Weighted cluster bounds for the t–J model on the Cairo pentagonal lattice at n = 1/3

Spin-½ electrons move on an infinite two-dimensional lattice with sites A, B, C, D, E and F in each cell, and the operators c are projected so that no site is doubly occupied. Each cell's bonds, with the far end's cell offset in brackets, are of two types:
  α: A–C, A–E, B–D, B–E, B–F(1,0), D–A(1,0), B–C(0,1), F–A(0,1)
  β: C–D, E–F
Coordination numbers are 4 for A and B, and 3 for C, D, E and F.

  H = Σ_bonds [−t T_ij + J(S_i·S_j − (1/4) n_i n_j)],

with T_ij = Σ_σ (c†_iσ c_jσ + h.c.), n_i = n_i↑ + n_i↓ and S_i the spin at i. Here t = 1 and J = 0.4. There are n = 1/3 electrons per site, or 2 per cell, and e is the ground-state energy per site. How well do clusters of 2 to 10 sites bound e from below?

Bounds are rounded outwards (lower ones down, upper ones up), and levels are rounded down unless marked “about”. Unless stated otherwise, gaps and percentages come from the printed numbers.

Single bonds. Sharing each site's terms equally among its bonds writes H − μ Σ n_i, with μ = −3.4, as a sum of two-site operators h.
  α, 8 per cell (1 = A, 2 = C): h = −T_12 + 0.4 S_1·S_2 − 0.1 n_1 n_2 + 0.85 n_1 + (17/15) n_2. With N = 0 to 2 electrons the lowest levels are 0, −0.0184 and 19/12.
  β, 2 per cell (1 = C, 2 = D): h = −T_12 + 0.4 S_1·S_2 − 0.1 n_1 n_2 + (17/15)(n_1 + n_2). The levels are 0, 2/15 and 28/15.
A cell has ⟨Σ n_i⟩ = 2, so e ≥ [8 × (−0.0184) + 2 × (0) − 3.4 × 2]/6 ≥ −1.1579.

Upper bounds come from trial states. Uncorrelated sites, filled at random, have energy −1/54. A Fermi sea with one fixed spin direction on each site (a net spin of 0.17 per site) gives e ≤ −0.6806. Separate strips holding 9/10 of the bonds, in matrix-product states of bond dimension 120, give e ≤ −0.7068. A gap is the distance from a lower bound to −0.7068, relative to the energy −1/54 + 0.7068 ≈ 0.6883 gained over the uncorrelated sites.

Anderson's clusters. Averaging a ground state over the lattice's symmetries keeps its energy and gives equivalent terms equal means. The equivalent sites are A ~ B and C ~ D ~ E ~ F. So if a cluster operator h has the same total coefficient, for each type of term, as one cell of H − μ Σ n_i, then 6e − 2μ = ⟨h⟩, which is at least the lowest level λ of h over all sectors of particle number and Sᶻ. Each bound has its own best μ, and a cluster's means refer to a mixture of the lowest states of h with the right density. The table gives the lower bound on e when each total is shared equally, and when the shares are optimized. Sites are named by position, so B10 is site B of cell (1,0).
row | sites | shape | bonds | largest sector | equal weights | optimized | gap | seconds
(a) | A00 C00 D00 | path | 1α 1β | 6 | −1.3744 | −1.1241 | 61% | <0.1
(b) | A00 C00 D00 E00 | path | 2α 1β | 12 | −1.0584 | −1.0253 | 46% | <0.1
(c) | A00 B00 E00 F00 | star | 2α 1β | 12 | −1.0868 | −0.9946 | 42% | <0.1
(d) | A00 B00 C00 D00 E00 | 5-ring | 4α 1β | 30 | −0.9740 | −0.9735 | 39% | <0.1
(e) | A00 B00 C00 D00 A10 | tree | 3α 1β | 30 | −1.0072 | −0.9872 | 41% | <0.1
(f) | A00 B00 C00 D00 E00 F00 | 5-ring, one dangling site | 4α 2β | 90 | −1.0387 | −0.9613 | 37% | 0.2
(g) | B00 A01 B01 C01 D01 A11 | tree | 4α 1β | 90 | −0.9787 | −0.9787 | 40% | <0.1
(h) | A00 B00 C00 D00 E00 F00 C01 | 5-ring, two dangling sites | 5α 2β | 210 | −0.9630 | −0.9145 | 30% | 0.3
(i) | A00 B00 D00 E00 F00 C01 F10 | tree | 5α 1β | 210 | −1.0076 | −0.9124 | 30% | 0.2
(j) | B00 D00 A10 B10 E10 F10 A11 C11 | two 5-rings | 8α 1β | 560 | −0.9160 | −0.8886 | 26% | 0.3
(k) | B00 C00 D00 A10 B10 E10 F10 A11 | 5-ring, three dangling sites | 6α 2β | 560 | −0.9441 | −0.8940 | 27% | 0.4
(l) | A00 B00 C00 D00 E00 F00 A01 C01 F10 | two 5-rings, one dangling site | 8α 2β | 1680 | −0.9136 | −0.8552 | 22% | 2
(m) | A00 B00 C00 D00 E00 F00 C01 A10 F10 | 5-ring, four dangling sites | 7α 2β | 1680 | −0.9274 | −0.8563 | 22% | 2
(n) | B00 D00 C01 D01 A10 B10 E10 F10 A11 C11 | three 5-rings | 10α 2β | 4200 | −0.8654 | −0.8472 | 20% | 5
(o) | B00 C00 D00 E00 C01 A10 B10 E10 F10 A11 | 5-ring, five dangling sites | 8α 2β | 4200 | −0.9280 | −0.8479 | 20% | 6
With equal weights (f), (g), (i), (m) and (o) each lose to some smaller cluster. Optimized, (l) with 9 sites beats every equal-weight row. At equal size, optimized (i) beats (h) despite having fewer bonds.

Number the sites as listed, from 1. Row (a) has bonds α 12, β 23. Its optimized weights, at μ = −2.23, round to
  h = −8 T_12 − 2 T_23 + 3.2 S_1·S_2 + 0.8 S_2·S_3 − 0.8 n_1 n_2 − 0.2 n_2 n_3 + 4.46 n_1 + 9.2 n_2 − 0.28 n_3.
With 0, 1, 2, … electrons the lowest levels are about 0.00, −2.285, −2.285, 9.94. The proved minimum gives e ≥ [−2.2849 − 2.23 × 2]/6 ≥ −1.1242. A separate certificate, not shown, has less rounded coefficients, and its own minimum over all particle numbers gives −1.1241.

Row (d) has bonds α 13 15 24 25, β 34. Its optimized weights, at μ = −2.27, round to
  h = −3.39(T_13 + T_24)/2 − 4.61(T_15 + T_25)/2 − 2 T_34 + 1.14(S_1·S_3 + S_2·S_4)/2 + 2.06(S_1·S_5 + S_2·S_5)/2 + 0.8 S_3·S_4 + 0.21(n_1 n_3 + n_2 n_4)/2 − 1.01(n_1 n_5 + n_2 n_5)/2 − 0.2 n_3 n_4 + 4.54(n_1 + n_2)/2 + 5.38(n_3 + n_4)/2 + 3.7 n_5.
The levels are about 0.00, −1.300, −1.301, 1.51, 5.60, 10.95. The proved minimum gives e ≥ [−1.3010 − 2.27 × 2]/6 = −0.9735.

Row (f) has bonds α 13 15 24 25, β 34 56. Its optimized weights, at μ = −1.87, round to
  h = −1.06(T_13 + T_24)/2 − 6.94(T_15 + T_25)/2 + 0.25 T_34 − 2.25 T_56 + 6.95(S_1·S_3 + S_2·S_4)/2 − 3.75(S_1·S_5 + S_2·S_5)/2 + 1.66 S_3·S_4 − 0.86 S_5·S_6 + 4.95(n_1 n_3 + n_2 n_4)/2 − 5.75(n_1 n_5 + n_2 n_5)/2 + 0.23 n_3 n_4 − 0.43 n_5 n_6 + 3.74(n_1 + n_2)/2 + 0.51(n_3 + n_4)/2 + 6.03 n_5 + 0.94 n_6.
The levels are about 0.00, −2.030, −2.034, −2.032, −1.17, −0.03, 4.49. The proved minimum gives e ≥ [−2.0345 − 1.87 × 2]/6 ≥ −0.9625. A separate certificate with less rounded coefficients gives −0.9613.

Row (m) has bonds α 13 15 24 25 27 29 48, β 34 56. In its certificate, at μ = −1.29, h is the sum over rows of the coefficient times the average of the operators.
operators | equal share | mean at equal shares (uncertified) | optimized coefficient, rounded
T_ij on α bonds, total −8:
  T_13 | 1/7 | 0.48 | −0.71
  T_15 | 1/7 | 0.65 | −0.89
  T_24 | 1/7 | 0.41 | −2.11
  T_25 | 1/7 | 0.40 | −2.05
  T_27, T_29 | 2/7 | 0.55 | −1.46
  T_48 | 1/7 | 0.69 | −0.78
T_ij on β bonds, total −2:
  T_34 | 1/2 | 0.54 | −1.14
  T_56 | 1/2 | 0.56 | −0.86
S_i·S_j on α bonds, total 3.2:
  S_1·S_3 | 1/7 | 0.002 | 0
  S_1·S_5 | 1/7 | −0.04 | 0
  S_2·S_4 | 1/7 | −0.11 | 0.53
  S_2·S_5 | 1/7 | −0.05 | 0.6
  S_2·S_7, S_2·S_9 | 2/7 | −0.01 | 0.94
  S_4·S_8 | 1/7 | −0.01 | 1.13
n_i n_j on α bonds, total −0.8:
  n_1 n_3 | 1/7 | 0.05 | −0.63
  n_1 n_5 | 1/7 | 0.07 | −0.42
  n_2 n_4 | 1/7 | 0.21 | −0.79
  n_2 n_5 | 1/7 | 0.19 | −0.72
  n_2 n_7, n_2 n_9 | 2/7 | 0.02 | 1.62
  n_4 n_8 | 1/7 | 0.04 | 0.14
S_i·S_j on β bonds, total 0.8:
  S_3·S_4 | 1/2 | −0.02 | −0.07
  S_5·S_6 | 1/2 | −0.01 | 0.87
n_i n_j on β bonds, total −0.2:
  n_3 n_4 | 1/2 | 0.07 | −0.37
  n_5 n_6 | 1/2 | 0.03 | 0.17
n_i on A and B, total 2.58:
  n_1 | 1/3 | 0.37 | 0.54
  n_2 | 1/3 | 0.50 | 1.83
  n_8 | 1/3 | 0.32 | 0.21
n_i on C, D, E and F, total 5.16:
  n_3 | 1/6 | 0.29 | 0.88
  n_4 | 1/6 | 0.48 | 2.2
  n_5 | 1/6 | 0.45 | 2.04
  n_6 | 1/6 | 0.23 | 0.29
  n_7, n_9 | 1/3 | 0.18 | −0.25
The levels are about 0.00, −1.76, −2.557, −2.558, −2.542, −2.34, −1.97, −1.10, 0.70, 4.68. The proved minimum gives e ≥ [−2.5581 − 1.29 × 2]/6 ≥ −0.8564. A separate certificate with less rounded coefficients gives −0.8563. Equal weights let ⟨n_4⟩ exceed ⟨n_7⟩ by 0.30, and the optimum brings both to about 0.31.

Reweighting (m) gains 0.0711, or 32% of its gap at equal weights. By the unrounded bounds of separate runs, reweighting only n_i n_j gives 69% of that gain, only n_i gives 61%, only T_ij gives 20% and only S_i·S_j gives 18%. Reweighting all but n_i n_j gives 99%, all but n_i gives 80%, all but T_ij gives 87% and all but S_i·S_j gives 98%.

The gap 0.1495 of (m) splits among the terms of H by the difference of their uncertified means:
term | coefficient per site | mean in the bound | in the best trial state | part of the gap
T_ij on α bonds | −4/3 | 0.499 | 0.402 | 0.129
T_ij on β bonds | −1/3 | 0.490 | 0.434 | 0.019
S_i·S_j on α bonds | 8/15 | −0.028 | −0.023 | 0.003
Three smaller terms, not listed, make up −0.001.

Result: −0.8472 ≤ e ≤ −0.7068, a gap of 20%. The lower bound comes from row (n), by a separate certificate that is not shown. The best mean-field energy found, −0.6806, is too high by 0.0262 to 0.1666.